Building the Kantorovich potential of six electrons on 11 sites of a triangular lattice

A finite lattice model has six electrons, at most one per site. Along two unit vectors at 60°, the sites are A (3,0), B (4,0), C (1,1), D (2,1), E (3,1), F (0,2), G (1,2), H (2,2), J (0,3), K (1,3), L (2,3):

      A B
   C D E
  F G H
   J K L

The softened Coulomb pair energy 300/√(r² + 4) is rounded to w = 134, 113, 106, 90, 83, 75, 73 at squared distances r² = 1, 3, 4, 7, 9, 12, 13. The mean occupations are ρ = A 0.3, B 0.5, C 0.4, D 0.5, E 0.4, F 0.8, G 0.4, H 0.8, J 0.5, K 0.6, L 0.8. A plan is a mixture of configurations (lists of occupied sites) with these means, and V is the least mean repulsion of any plan. No quantum state with these occupations has less.

The pair energies are
    B   C   D   E   F   G   H   J   K   L
A 134 113 134 134  90 106 113  83  90  90
B      90 113 134  75  90 106  73  83  90
C         134 106 134 134 113 113 106  90
D             134 113 134 134 106 113 106
E                  90 113 134  90 106 113
F                     134 106 134 113  90
G                         134 134 134 113
H                             113 134 134
J                                 134 106
K                                     134

Given any potential u on the sites, call a configuration's repulsion minus its sum of u its net energy. If c is the lowest of the 462 net energies, averaging gives V ≥ c + Σ u_i ρ_i. Start from u = 0. The lowest configuration is ABCFJL, so V ≥ c = 134 + 113 + 90 + 83 + 90 + 90 + 75 + 73 + 90 + 134 + 113 + 90 + 134 + 90 + 106 = 1505.

If every lowest configuration has at most k electrons in a set S, but ρ(S) > k, raising u on S by δ gains δ(ρ(S) − k), until a fuller configuration ties. Each step scans many sets for an S with a large gain. It lists the configurations that are lowest, then one that ties with them soonest and its present net energy. A site written twice counts double, and is raised by 2δ.
1. S = CDFGHJK has ρ = 4 but gets 3 from ABCFJL. ABCFJK has 4 there, at 1565, so δ = 60. Now u = (0, 0, 60, 60, 0, 60, 60, 60, 60, 60, 0), c = 1325, V ≥ 1565.
2. S = ADEGHL has ρ = 3.2 but gets at most 2 from ABCFJK, ABCFJL, BCFJKL. ABDFJL has 3 there, at 1537 − 60 − 60 − 60 = 1357, so δ = 32. Now u = (32, 0, 60, 92, 32, 60, 92, 92, 60, 60, 32), c = 1261, V ≥ 1603.4.
3. S = EGHKL has ρ = 3 but gets at most 2 from ABCFJL, ABDFJL, ABFHJL. ABFGKL has 3 there, at 1566 − 32 − 60 − 92 − 60 − 32 = 1290, so δ = 29. Now u = (32, 0, 60, 92, 61, 60, 121, 121, 60, 89, 61), c = 1203, V ≥ 1632.4.
4. S = ACDEFGHJK has ρ = 4.7 but gets 4 from ABFGKL, ABFHJL. ABFGHK has 5 there, at 1642 − 32 − 60 − 121 − 121 − 89 = 1219, so δ = 16. Now u = (48, 0, 76, 108, 77, 76, 137, 137, 76, 105, 61), c = 1139, V ≥ 1643.6.
5. S = CDEGJK has ρ = 2.8 but gets at most 2 from ABFGHK, ABFGKL, ABFHJK, ABFHJL. AEFGJL has 3 there, at 1620 − 48 − 77 − 76 − 137 − 76 − 61 = 1145, so δ = 6. Now u = (48, 0, 82, 114, 83, 76, 143, 137, 82, 111, 61), c = 1127, V ≥ 1648.4.
6. S = CDEFGHJKL has ρ = 5.2 but gets at most 5 from ABFGHK, ABFGKL, ABFHJK, AEFGJL, AEFHJK. CEFHJL has 6 there, at 1666 − 82 − 83 − 76 − 137 − 82 − 61 = 1145, so δ = 18. Now u = (48, 0, 100, 132, 101, 94, 161, 155, 100, 129, 79), c = 1037, V ≥ 1652.
7. S = ACDHKL has ρ = 3.4 but gets at most 3 from AEFGJL, AEFHJK, CEFHJL. ACFHKL has 5 there, at 1650 − 48 − 100 − 94 − 155 − 129 − 79 = 1045, so δ = 8/2 = 4. Now u = (52, 0, 104, 136, 101, 94, 161, 159, 100, 133, 83), c = 1025, V ≥ 1653.6.
8. S = D has ρ = 0.5 but gets none from ACFHKL, AEFHJK, BCFHKL, CEFHJL. BDFHJL has 1 there, at 1599 − 136 − 94 − 159 − 100 − 83 = 1027, so δ = 2. Now u = (52, 0, 104, 138, 101, 94, 161, 159, 100, 133, 83), c = 1025, V ≥ 1654.6.
9. S = ABCDEFGH has ρ = 4.1 but gets 4 from ACFHKL, AEFHJK, BCFHKL, BDFHJL, CEFHJL. AEFGHK has 5 there, at 1731 − 52 − 101 − 94 − 161 − 159 − 133 = 1031, so δ = 6. Now u = (58, 6, 110, 144, 107, 100, 167, 165, 100, 133, 83), c = 1001, V ≥ 1655.2.
10. S = ABCDE has ρ = 2.1 but gets 2 from ACFHKL, AEFGHK, AEFHJK, BCFHKL, BDFGHK, BDFHJL, CEFHJL. CDEFKL has 3 there, at 1682 − 110 − 144 − 107 − 100 − 133 − 83 = 1005, so δ = 4. Now u = (62, 10, 114, 148, 111, 100, 167, 165, 100, 133, 83), c = 993, V ≥ 1655.6.
11. S = GJKL has ρ = 2.3 but gets 2 from ACFHKL, AEFGHK, AEFHJK, BCFHKL, BDFGHK, BDFHJL, CDEFKL, CEFHJL. AEFGKL has 3 there, at 1650 − 62 − 111 − 100 − 167 − 133 − 83 = 994, so δ = 1. Now u = (62, 10, 114, 148, 111, 100, 168, 165, 101, 134, 84), c = 991, V ≥ 1655.9.
12. S = DEGHHJKKLL has ρ = 6.2 but gets 6 from ACFHKL, AEFGHK, AEFGKL, AEFHJK, BCFHKL, BCGHJL, BDFGHK, BDFGKL, BDFHJL, CDEFKL, CEFHJL. DEFHJL has 7 there, at 1703 − 148 − 111 − 100 − 165 − 101 − 84 = 994, so δ = 3. Now u = (62, 10, 114, 151, 114, 100, 171, 171, 104, 140, 90), c = 973, V ≥ 1656.5.
13. S = AABBCDDEEGHHJKKLL has ρ = 9.1 but gets at most 9 from ACFHKL, AEFGHK, AEFGKL, AEFHJK, BCFHKL, BCGHJL, BDFGHK, BDFGKL, BDFHJL, CDEFKL, CEFHJL, DEFHJL. BCDHJK has 10 there, at 1665 − 10 − 114 − 151 − 171 − 104 − 140 = 975, so δ = 2. Now u = (66, 14, 116, 155, 118, 100, 173, 175, 106, 144, 94), c = 955, V ≥ 1656.7.

The lowest configurations can now be mixed into ρ, and such a plan attains the bound:
probability | configuration | repulsion | sum of u
0.2 | DEFHJL | 1703 | 748
0.1 | ACFHKL | 1650 | 695
0.1 | AEFGHK | 1731 | 776
0.1 | AEFGKL | 1650 | 695
0.1 | BCDHJK | 1665 | 710
0.1 | BCFHKL | 1598 | 643
0.1 | BCGHJL | 1633 | 678
0.1 | BDFGKL | 1635 | 680
0.1 | BDFHJL | 1599 | 644
Hence V = 0.2·1703 + 0.1·1650 + 0.1·1731 + 0.1·1650 + 0.1·1665 + 0.1·1598 + 0.1·1633 + 0.1·1635 + 0.1·1599 = 1656.7, which is 169.43 below the mean field, Σ_{i<j} w_ij ρ_i ρ_j = 1826.13. Relative to that 169.43, the gap was 90% initially, 14% after step 3, 1.8% after step 7, 0.65% after step 10 and 0.12% after step 12.

A state with this density exceeds V by its mean net energy above c. The next configurations are ADFHJL (1 above), BDFHJK (1 above), CDEHJK (1 above), CEFHKL (1 above), DEFGKL (1 above) and DEFHJK (1 above). So any state with this density, quantum or classical, whose repulsion is at most 1656.8 has at least 90% of its probability on the twelve lowest ones.